Ising model on the centred rectangular lattice, with J₁, J₂, J₃, J₅ and J₆

The infinite centred rectangular lattice consists of the integer points (x, y) with x + y even, with metric R² = x² + 2y². Each site has a spin σ = ±1, and H = Σ J σᵢσⱼ, counting each pair once, with couplings labelled by symmetry class.

class | R² | example | pairs per site
1 | 3 | (0,0) to (1,1) | 2
2 | 4 | (0,0) to (2,0) | 1
3 | 8 | (0,0) to (0,2) | 1
5 | 12 | (0,0) to (2,2) | 2
6 | 16 | (0,0) to (4,0) | 1

Bound the ground-state energy per site, E₀, for (J₁, J₂, J₃, J₅, J₆) = (4, 1, 2, 1, 1), (−4, 3, 2, 1, 1), (20, 18, 21, 19, 17), (3, 1, 1, 1, −1), (−6, 3, −2, 1, 1), (6, 1, −2, 2, 1), (6, 5, 2, 1, −1) and (3, 2, 1, 2, −1).

With spatial averages C = ⟨σᵢσⱼ⟩, the energy per site is E = 2J₁C₁ + J₂C₂ + J₃C₃ + 2J₅C₅ + J₆C₆. An inequality that holds in every state of a small cluster can be averaged over all the cluster's symmetry images. That makes it a linear constraint on these moments in any configuration, periodic or not. Below, a, b, c, … are the values on a cluster's sites, in order, and brackets give the classes of their pairs. Each step adds a constraint that the last optimum violates, and minimizes E again. The steps were picked from a wider search, with the final certificate known.

For (4, 1, 2, 1, 1), E = 8C₁ + C₂ + 2C₃ + 2C₅ + C₆. Term by term, E ≥ −14 at the moments (C₁, C₂, C₃, C₅, C₆) = (−1, −1, −1, −1, −1).
On the straight row a (0,0), b (1,1), c (2,2) [ab, bc in class 1; ac in 5], ⟨(a+b+c)²⟩ = 3 + 4C₁ + 2C₅ ≥ 1, as the sum is odd, so L₁ = 1 + 2C₁ + C₅ ≥ 0. It was −2 at the last optimum; now linear programming gives E ≥ −10 at (−1, −1, −1, 1, −1).
On the triangle a (0,0), b (1,1), c (0,2) [ab, bc in 1; ac in 3], (a+b+c)² ≥ 1 gives L₂ = 1 + 2C₁ + C₃ ≥ 0. It was −2; now E ≥ −6 at (−1, −1, 1, 1, −1).
On (0,0), (2,0), (1,1) [ac, bc in 1; ab in 2], (a+b+c)² ≥ 1 gives L₃ = 1 + 2C₁ + C₂ ≥ 0. It was −2, but (0, −1, −1, −1, −1) still reaches −6.
On (−2,0), (2,0), (0,2) [ac, bc in 5; ab in 6], (a+b+c)² ≥ 1 gives L₄ = 1 + 2C₅ + C₆ ≥ 0. It was −2; now E ≥ −5 at (−1/2, 0, 0, 0, −1).
The certificate is E + 5 = L₁ + 2L₂ + L₃ + (1/2)L₄ + (1/2)(1 + C₆), in which no term is negative. From above, a search of periodic cells suggests σ = −1 only where 3x − y ≡ 0, 2 mod 8 (4-site cell). Per cell 6 of 8, 2 of 4, 2 of 4, 4 of 8 and 4 of 4 pairs are antiparallel, which matches the optimum, so E₀ = −5.
Relative to the ordering energy (a uniformly random configuration’s energy minus this one’s), 5, the gap went 180%, 100%, 20%, 20%, 0, and dropping one constraint reopens it to 20% (L₁), 60% (L₂), 20% (L₃) or 20% (L₄). For general couplings the multipliers are J₁ − J₂ − J₃ on L₁, J₃ on L₂, J₂ on L₃, (J₂ + J₃ + 2J₅ − J₁)/2 on L₄ and (J₁ − J₂ − J₃ − 2J₅ + 2J₆)/2 on (1 + C₆). Varying J₆ alone, the proof holds for J₆ ≥ 1/2.

For (−4, 3, 2, 1, 1), E = −8C₁ + 3C₂ + 2C₃ + 2C₅ + C₆. With L₁ to L₄, E ≥ −14 at (1, −1, −1, −1, 1).
On the sites of L₃, (a+b−c)² ≥ 1 gives L₅ = 1 − 2C₁ + C₂ ≥ 0. It was −2; now E ≥ −8 at (1, 1, −1, −1, 1).
On the sites of L₂, (a−b+c)² ≥ 1 gives L₆ = 1 − 2C₁ + C₃ ≥ 0. It was −2; now E ≥ −6 at (0, −1, −1, −1, 1).
On (0,0), (2,0), (0,2) [ab in 2; ac in 3; bc in 5], (a+b+c)² ≥ 1 gives L₇ = 1 + C₂ + C₃ + C₅ ≥ 0. It was −2; now E ≥ −11/2 at (1/4, −1/2, −1/2, 0, −1).
On (−2,0), (0,0), (2,0) [ab, bc in 2; ac in 6], (a+b+c)² ≥ 1 gives L₈ = 1 + 2C₂ + C₆ ≥ 0. It was −1; now E ≥ −16/3 at (1/3, −1/3, −1/3, −1/3, −1/3).
On a (0,0), b (2,0), c (1,1), d (0,2), e (2,2) [ac, bc, cd, ce in 1; ab, de in 2; ad, be in 3; ae, bd in 5], ⟨(a+b−c+d+e)²⟩ = 5 − 8C₁ + 4C₂ + 4C₃ + 4C₅ ≥ 1, so L₉ = 1 − 2C₁ + C₂ + C₃ + C₅ ≥ 0. It was −2/3; now E ≥ −5 at (1/2, 0, 0, 0, −1).
The certificate is E + 5 = (1/2)L₄ + 2L₅ + L₆ + L₉ + (1/2)(1 + C₆). Take σ = −1 only where x − y ≡ 0, 2 mod 8 (4-site cell). Per cell 2 of 8, 2 of 4, 2 of 4, 4 of 8 and 4 of 4 pairs are antiparallel, which matches the optimum, so E₀ = −5.
Relative to the ordering energy, 5, the gap went 180%, 60%, 20%, 10%, 6.7%, 0, and dropping one constraint reopens it to 20% (L₄), 40% (L₅), 20% (L₆) or 6.7% (L₉). As C₃ = −(1/2)L₄ − L₅ + L₉ + (1/2)(1 + C₆), any configuration within ε of E₀ has −ε ≤ C₃ ≤ ε.

For (20, 18, 21, 19, 17), E = 40C₁ + 18C₂ + 21C₃ + 38C₅ + 17C₆. With L₁ to L₉, E ≥ −134/3 at (−1/3, −1/3, −1/3, −1/3, −1/3).
On the sites of L₉, ⟨(a+b+c+d+e)²⟩ = 5 + 8C₁ + 4C₂ + 4C₃ + 4C₅ ≥ 1, so L₁₀ = 1 + 2C₁ + C₂ + C₃ + C₅ ≥ 0. It was −2/3; now E ≥ −38 at (0, 0, −1, 0, −1).
The certificate is E + 38 = 2L₂ + 10L₄ + 18L₁₀ + (1 + C₃) + 7(1 + C₆). Take σ = −1 only where x + 2y ≡ 0, 1, 3, 6 mod 8 (8-site cell). Per cell 8 of 16, 4 of 8, 8 of 8, 8 of 16 and 8 of 8 pairs are antiparallel, which matches the optimum, so E₀ = −38.
Relative to the ordering energy, 38, the gap went 18%, 0, and dropping one constraint reopens it to 5.3% (L₂), 53% (L₄) or 18% (L₁₀). For general couplings the multipliers are J₁ − J₂ on L₂, (2J₅ − J₂)/2 on L₄, J₂ on L₁₀, J₃ − J₁ on (1 + C₃) and (J₂ − 2J₅ + 2J₆)/2 on (1 + C₆). Varying J₅ alone, the proof holds for 9 ≤ J₅ ≤ 26. Above 26 the structure is beaten by σ = −1 only where y ≡ 0, 1 mod 4 (4-site cell), with moments (0, 1, −1, −1, 1).

For (3, 1, 1, 1, −1), E = 6C₁ + C₂ + C₃ + 2C₅ − C₆. With L₁ to L₁₀, E ≥ −4 at (−1/2, 0, 0, 0, 1).
On a (0,0), b (2,0), c (−1,1), d (1,1), e (3,1), f (0,2) [ac, ad, bd, be, cf, df in 1; ab, cd, de in 2; af in 3; ae, bc, ef in a further class 4, with R² = 11; bf in 5; ce in 6], ⟨(a+b+2c+d−e+f)²⟩ = 9 + 12C₁ + 4C₂ + 2C₃ + 2C₅ − 4C₆ ≥ 1, so L₁₁ = 4 + 6C₁ + 2C₂ + C₃ + C₅ − 2C₆ ≥ 0. It was −1; now E ≥ −11/3 at (−1/3, 1/3, −1/3, −1/3, 1).
The certificate is E + 11/3 = (4/3)L₁ + (1/3)L₂ + (1/3)L₁₀ + (1/3)L₁₁ + (1/3)(1 − C₆). Take σ = −1 only where 3x − y ≡ 0, 2, 8 mod 12 (6-site cell). Per cell 8 of 12, 2 of 6, 4 of 6, 8 of 12 and 0 of 6 pairs are antiparallel, which matches the optimum, so E₀ = −11/3.
Relative to the ordering energy, 11/3, the gap went 9.1%, 0, and dropping one constraint reopens it to 47% (L₁), 9.1% (L₂), 3.6% (L₁₀) or 9.1% (L₁₁). The simpler choice of σ = −1 only where y ≡ 0, 1 mod 4 (4-site cell) has moments (0, 1, −1, −1, 1), so the certificate's nonzero term is L₁₁ = 2, and it lies (1/3)·2 = 2/3 above the lower bound.

For (−6, 3, −2, 1, 1), E = −12C₁ + 3C₂ − 2C₃ + 2C₅ + C₆. With L₁ to L₁₁, E ≥ −12 at (1, 1, 1, −1, 1).
On the sites of L₇, (b+c−a)² ≥ 1 gives L₁₂ = 1 − C₂ − C₃ + C₅ ≥ 0. It was −2; now E ≥ −10 at (1, 1, 1, 1, −1).
On the sites of L₈, (a−b+c)² ≥ 1 gives L₁₃ = 1 − 2C₂ + C₆ ≥ 0. It was −2; now E ≥ −9 at (1/2, 0, 1, 0, −1).
The certificate is E + 9 = 6L₅ + 2L₁₂ + (1/2)L₁₃ + (1/2)(1 + C₆). Take σ = −1 only where x ≡ 0, 1, 2, 3 mod 8 (8-site cell). Per cell 4 of 16, 4 of 8, 0 of 8, 8 of 16 and 8 of 8 pairs are antiparallel, which matches the optimum, so E₀ = −9.
Relative to the ordering energy, 9, the gap went 33%, 11%, 0, and dropping one constraint reopens it to 67% (L₅), 33% (L₁₂) or 11% (L₁₃). The simpler choice of σ = +1 everywhere has moments (1, 1, 1, 1, 1), so the certificate's nonzero term is 1 + C₆ = 2, and it lies (1/2)·2 = 1 above the lower bound.

For (6, 1, −2, 2, 1), E = 12C₁ + C₂ − 2C₃ + 4C₅ + C₆. With L₁ to L₁₃, E ≥ −9 at (−1/2, 0, 1, 0, −1).
The certificate is E + 9 = 4L₁ + 2L₃ + (1/2)L₁₃ + 2(1 − C₃) + (1/2)(1 + C₆). Take σ = −1 only where x ≡ 0, 1, 3, 6 mod 8 (8-site cell). Per cell 12 of 16, 4 of 8, 0 of 8, 8 of 16 and 8 of 8 pairs are antiparallel, which matches the optimum, so E₀ = −9.
Relative to the ordering energy, 9, dropping one constraint reopens the gap to 11% (L₁), 22% (L₃) or 11% (L₁₃). As C₂ = −(1/2)L₁₃ + (1/2)(1 + C₆), any configuration within ε of E₀ has −ε ≤ C₂ ≤ ε.

For (6, 5, 2, 1, −1), E = 12C₁ + 5C₂ + 2C₃ + 2C₅ − C₆. With L₁ to L₁₃, E ≥ −13/2 at (−1/2, 0, 0, 0, 1/2).
On a (−2,0), b (0,0), c (2,0), d (−1,1), e (1,1), f (0,2), add these lines, whose means follow the arrows:
  2(ad + bd + be + ce + df + ef) → 12C₁
  2de + ab + bc → 4C₂
  2bf → 2C₃
  af + cf → 2C₅
  −2ac → −2C₆
Over 2⁶ states the least sum is −6, so L₁₄ = 3 + 6C₁ + 2C₂ + C₃ + C₅ − C₆ ≥ 0. It was −1/2; now E ≥ −6 at (−1/2, 0, 0, 0, 0).
The certificate is E + 6 = 2L₃ + L₁₀ + L₁₄. Take σ = −1 only where x − y ≡ 0 mod 4 (2-site cell). Per cell 2 of 4, 2 of 2, 2 of 2, 0 of 4 and 0 of 2 pairs are antiparallel, and the moments are (0, −1, −1, 1, 1), so E₀ = −6.
Relative to the ordering energy, 6, the gap went 8.3%, 0, and dropping one constraint reopens it to 17% (L₃), 11% (L₁₀) or 8.3% (L₁₄). The simpler choice of σ = +1 everywhere has moments (1, 1, 1, 1, 1), so the certificate's nonzero terms are L₃ = 4, L₁₀ = 6 and L₁₄ = 12, and it lies 2·4 + 6 + 12 = 26 above the lower bound.

For (3, 2, 1, 2, −1), E = 6C₁ + 2C₂ + C₃ + 4C₅ − C₆. With L₁ to L₁₄, E ≥ −6 at (0, −1, 1, −1, 1).
The certificate is E + 6 = L₁ + 2L₁₀ + (1 − C₃) + (1 + C₅) + (1 − C₆). Take σ = −1 only where x ≡ 0, 1 mod 4 (4-site cell). Per cell 4 of 8, 4 of 4, 0 of 4, 8 of 8 and 0 of 4 pairs are antiparallel, which matches the optimum, so E₀ = −6.
For general couplings the multipliers are J₁ − J₂ on L₁, J₂ on L₁₀, J₂ − J₃ on (1 − C₃), 2J₅ − J₁ on (1 + C₅) and −J₆ on (1 − C₆). Varying J₆ alone, the proof holds for J₆ ≤ 0.

The searches whose results were kept took 0.5 s.